Exactly solvable pieces for the mixed-spin (3/2, 1/2) Heisenberg model on a bond-depleted body-centred cubic lattice, J = (−1/3, 1, 1/3, 1)

Spins 3/2 (A sites) and 1/2 (B sites) sit on an infinite body-centred cubic lattice with 1/8 of its bonds removed. Its 3D cell has two sites (A, B), and B(0,0,−1) is B shifted by (0,0,−1) cells. Each cell's seven bonds form four symmetry classes:
class 1, J₁ = −1/3: A–B, A–B(0,0,−1), A–B(1,1,0), A–B(1,1,−1) (making sheets)
class 2, J₂ = 1: B–B(1,0,0) (making chains)
class 3, J₃ = 1/3: A–A(1,0,0) (making chains)
class 4, J₄ = 1: A–A(0,1,0) (making chains)
H = Σ J Sᵢ·Sⱼ counts each bond once, with ħ = 1. Bound the ground-state energy per site, e.

Decimal bounds are rounded outwards (lower ones down, upper ones up). Gaps and percentages come from the printed numbers.

Let cₖ be the mean of ⟨S·S⟩ over class k. The classes have 2, 1/2, 1/2 and 1/2 bonds per site, so e = −(2/3)c₁ + (1/2)c₂ + (1/6)c₃ + (1/2)c₄. An operator inequality on a small piece, averaged over its symmetry copies, constrains c₁, c₂, c₃ and c₄ in any state. Minimizing e under such constraints gives a lower bound. A piece's sites are numbered as listed, and a sum of spins shares its letter with its quantum number.

Single bonds allow −5/4 ≤ c₁ ≤ 3/4 for spins 1/2 and 3/2, −3/4 ≤ c₂ ≤ 1/4 for spins 1/2 and 1/2 and −15/4 ≤ c₃, c₄ ≤ 9/4 for spins 3/2 and 3/2, so e ≥ −27/8, with the optimum c = (3/4, −3/4, −15/4, −15/4).

Stars.
(a) On the two-arm star {A, A(0,1,0), A(0,−1,0)}, K = S₂+S₃ and T = S₁+K give S₁·K = (1/2)T(T+1) − (1/2)K(K+1) − 15/8, with minimum −6 at (K, T) = (3, 3/2) (next −9/2 at (2, 1/2), then −7/2 at (3, 5/2)). Its two bonds of class 4 give 2c₄ ≥ −6, which the last optimum's −15/2 violates.
(b) On the two-arm star {B, B(1,0,0), B(−1,0,0)}, K = S₂+S₃ and T = S₁+K give S₁·K = (1/2)T(T+1) − (1/2)K(K+1) − 3/8, with minimum −1 at (K, T) = (1, 1/2) (next 0 at (0, 1/2), then 1/2 at (1, 3/2)). Its two bonds of class 2 give 2c₂ ≥ −1, which the last optimum's −3/2 violates.
(c) On the three-arm star {A, A(1,0,0), A(0,1,0), A(0,−1,0)}, K = S₂+S₃+S₄ and T = S₁+K give S₁·K = (1/2)T(T+1) − (1/2)K(K+1) − 15/8, with minimum −33/4 at (K, T) = (9/2, 3) (next −27/4 at (7/2, 2), then −21/4 at (5/2, 1)). Its bonds 1–2 (class 3) and 1–3, 1–4 (class 4) give c₃ + 2c₄ ≥ −33/4, which the last optimum's −45/4 violates.
By c₁ ≤ 3/4, (a), (b) and (c), e = (2/3)(−c₁) + (1/12)(2c₄) + (1/4)(2c₂) + (1/6)(c₃ + 2c₄) ≥ −1/2 − 1/2 − 1/4 − 11/8 = −21/8, now at c = (3/4, −1/2, −9/4, −3).

Complete multipartite pieces.
(d) On the square {A, A(1,1,0), A(1,0,0), A(0,1,0)} (opposite corners first), K = S₁+S₂, L = S₃+S₄ and T = K+L give K·L = (1/2)T(T+1) − (1/2)L(L+1) − (1/2)K(K+1), with minimum −12 at (K, L, T) = (3, 3, 0) (next −11 at (3, 3, 1)). Its bonds 1–3, 2–4 (class 3) and 1–4, 2–3 (class 4) give 2c₃ + 2c₄ ≥ −12, which the last optimum's −21/2 satisfies.
They gain nothing, as c = (3/4, −1/2, −9/4, −3) still satisfies all 8 inequalities kept for these pieces. The others aren't listed here.

Trial states give upper bounds.
Put the whole cell up, reversing with each step along the first or second axis. Then 0 of 4, 1 of 1, 1 of 1 and 1 of 1 bonds are antiparallel, so c = (3/4, −1/4, −9/4, −9/4) and e ≤ −17/8 = −2.125.
On each antiparallel bond of class 2 or 4, with i up and j down, now apply exp(−2iθ SˣᵢSʸⱼ), and write s = sin θ, u = cos θ. These gates commute, and a partner of spin S shortens a site's mean spin by u^(2S). Summing 2S over a site's partners gives m = 6 (A) and 2 (B). With g = uᵐ⁻¹, a gated bond's ⟨S·S⟩ is multiplied by gᵢgⱼ + s(gᵢ + gⱼ), and any other's by u^(2S) for each partner that its ends don't share:
  c₁ = (3/4)u⁸
  c₂ = −(1/4)u² − (1/2)su
  c₃ = −(9/4)u¹²
  c₄ = −(9/4)u¹⁰ − (9/2)su⁵
At s = 0.12, c ≈ (0.7077, −0.3060, −2.0625, −2.6134) and e ≤ −2.2752.

Each row keeps the pieces above it, except in the last column. Gaps run from the exact fractions above to the −2.2752 of the gated state, relative to its magnitude.
pieces added | inequalities kept for these pieces (the strongest for each left side) | e ≥ | gap | e ≥ from these and single bonds
single bonds | 8 | −3.3750 | 48% | −3.3750
stars | 23 | −2.6250 | 15% | −2.6250
complete multipartite pieces | 8 | −2.6250 | 15% | −3.1250
The last column also rests on:
  for complete multipartite pieces, e = (2/3)(−c₁) + (1/2)c₂ + (1/3)c₄ + (1/12)(2c₃ + 2c₄) ≥ −1/2 − 3/8 − 5/4 − 1 = −25/8
Of the inequalities kept in all rows together, 27 aren't printed above, as no bound in the table needs them.

So −2.6250 ≤ e ≤ −2.2752. The gated state leaves slack 0.0423 in c₁ ≤ 3/4, 0.7732 in (a), 0.3880 in (b) and 0.9607 in (c). Multiplied by 2/3, 1/12, 1/4 and 1/6, that is 8%, 18%, 28% and 46% of the gap of 0.3498. With e ≤ −2.2752, the inequalities above force c₁ ≥ 0.225; −0.500 ≤ c₂ ≤ 0.200; c₃ ≤ −0.151; −3.000 ≤ c₄ ≤ −1.800.

Varying J₄ alone also uses:
  2c₃ ≥ −6, from equal weights on the two-arm star {A, A(1,0,0), A(−1,0,0)}
  2c₃ + 2c₄ ≥ −21/2, from equal weights on the four-arm star {A, A(1,0,0), A(−1,0,0), A(0,1,0), A(0,−1,0)}
The bound is then a broken line:
J₄ | optimal c | e ≥
0 to 1/3 | (3/4, −1/2, −3, −9/4) | −5/4 − (9/8)J₄
1/3 to 2 | (3/4, −1/2, −9/4, −3) | −9/8 − (3/2)J₄